Ground-state energy of a 4:1:2 mixture of parallel dipoles with Z = 1, 8 and 20 in 2 dimensions

Classical parallel dipoles of the species P, Q and R, with moments Z = 1, 8 and 20, fill a plane in the proportions 4:1:2. The pair energy is Z_i Z_j/r³. The dipoles are normal to the plane, and there is one per unit area on average. Bound E₀, the infimum of the energy per formula unit P₄QR₂ over all periodic arrangements, with any cell.

Bounds are rounded outwards (lower ones down, upper ones up). Gaps and other differences come from the printed bounds.

Write 1/r³ = (2/√π) ∫ √τ exp(−τr²) dτ. Each Gaussian is nonnegative and so is its transform, so it contributes at least the larger of 0 and ½[(2704/7)π/τ − 868], from the mean density and ΣZ² = 868. They cross at τ = (676/1519)π. Integrating gives Onsager's smearing bound, E₀ ≥ (4π/3) × 868 × (676/1519)^(3/2) ≥ 1079.

A crystal with the energy ε per particle at density 1 has ερ^(3/2) at density ρ. Coexisting crystals at equal pressure then have the mean energy ⟨ε^(2/5)⟩^(5/2), so the table gives ε^(2/5). It has the pure crystals and the best compounds tried (overall or for this composition), whose free parameters are tuned within a range.
formula | structure type | if unmixed | change | value, at most
P | triangular | – | – | 1.81637
Q | triangular | – | – | 9.58682
R | triangular | – | – | 19.95384
P₂Q | double rows (b/a = 2.44) | 4.40652 | −0.078 | 4.32816
P₂R | double rows (b/a = 2) | 7.86219 | −0.18 | 7.68523
P₂R | centred honeycomb | 7.86219 | −0.18 | 7.68527
P₃R | centred kagome | 6.35074 | −0.12 | 6.22925
P₄Q | squares in squares | 3.37046 | −0.067 | 3.30302
P₄R | squares in squares | 5.44386 | −0.18 | 5.26740
P₆R | triangles in triangles | 4.40744 | −0.18 | 4.23228
The lowest combination with the right composition is Q + 2 P₂R, with E ≤ 1250.14. Here P₂R is c2mm with a = 1.702 and b/a = 2, P at (0, 0.307), R at (0, 0).

More generally, replace each pair energy by a smooth h_ij(r) that is no larger. If the matrix of Fourier transforms ĥ_ij(k) is positive semidefinite, the sum of h over all pairs and self-pairs is a sum of squares over k, so keeping k = 0 alone gives E₀ ≥ [Σ n_i n_j ĥ_ij(0)/7 − Σ n_i h_ii(0)]/2, where n = 4, 1, 2. A semidefinite program takes h_ij as a Gaussian-smoothed pair energy plus a polynomial in r² times a Gaussian, and interval arithmetic verifies it. Its dual is the relaxed optimum, a set of neighbour shells (uncertified, and counted only above 0.02 neighbours) that no crystal need have. The table has the nearest shell of the pairs with R. Gaps are relative to the size of the upper bound.
method | R around P | R around Q | R around R | lower bound | gap | seconds (per Gaussian width)
Gaussians | – | – | – | 1079 | 14% | –
degree 3 | 2.89 at 1.11 | 14.5 at 1.67 | – | 1232.4 | 1.4% | 1.3
degree 7 | 2.73 at 1.08 | 4.26 at 1.45 | 2.72 at 1.75 | 1243.92 | 0.50% | 2.3
degree 15 | 2.74 at 1.08 | 4.18 at 1.44 | 2.32 at 1.74 | 1244.49 | 0.45% | 4.2
degree 25 | 2.74 at 1.08 | 4.17 at 1.44 | 2.3 at 1.73 | 1244.50 | 0.45% | 13
So 1244.50 ≤ E₀ ≤ 1250.14. For comparison, Q has 6 Q around Q at 1.18; P₂R has 2 P around P at 0.94, 1 R around P at 1.05 and 2 R around R at 1.70.

Do the species mix? For one species with Z = 1 at density 1, the same method proves an energy ε of at least 4.4463725 per particle. By scaling, a fully separated state, whatever its crystals, has E ≥ 7[Σ n (Z²ε)^(2/5)/7]^(5/2) ≥ 1310.56, and the pure crystals above give E ≤ 1310.57. The combination above is lower, so mixing saves between 60.42 and 66.07 per formula unit.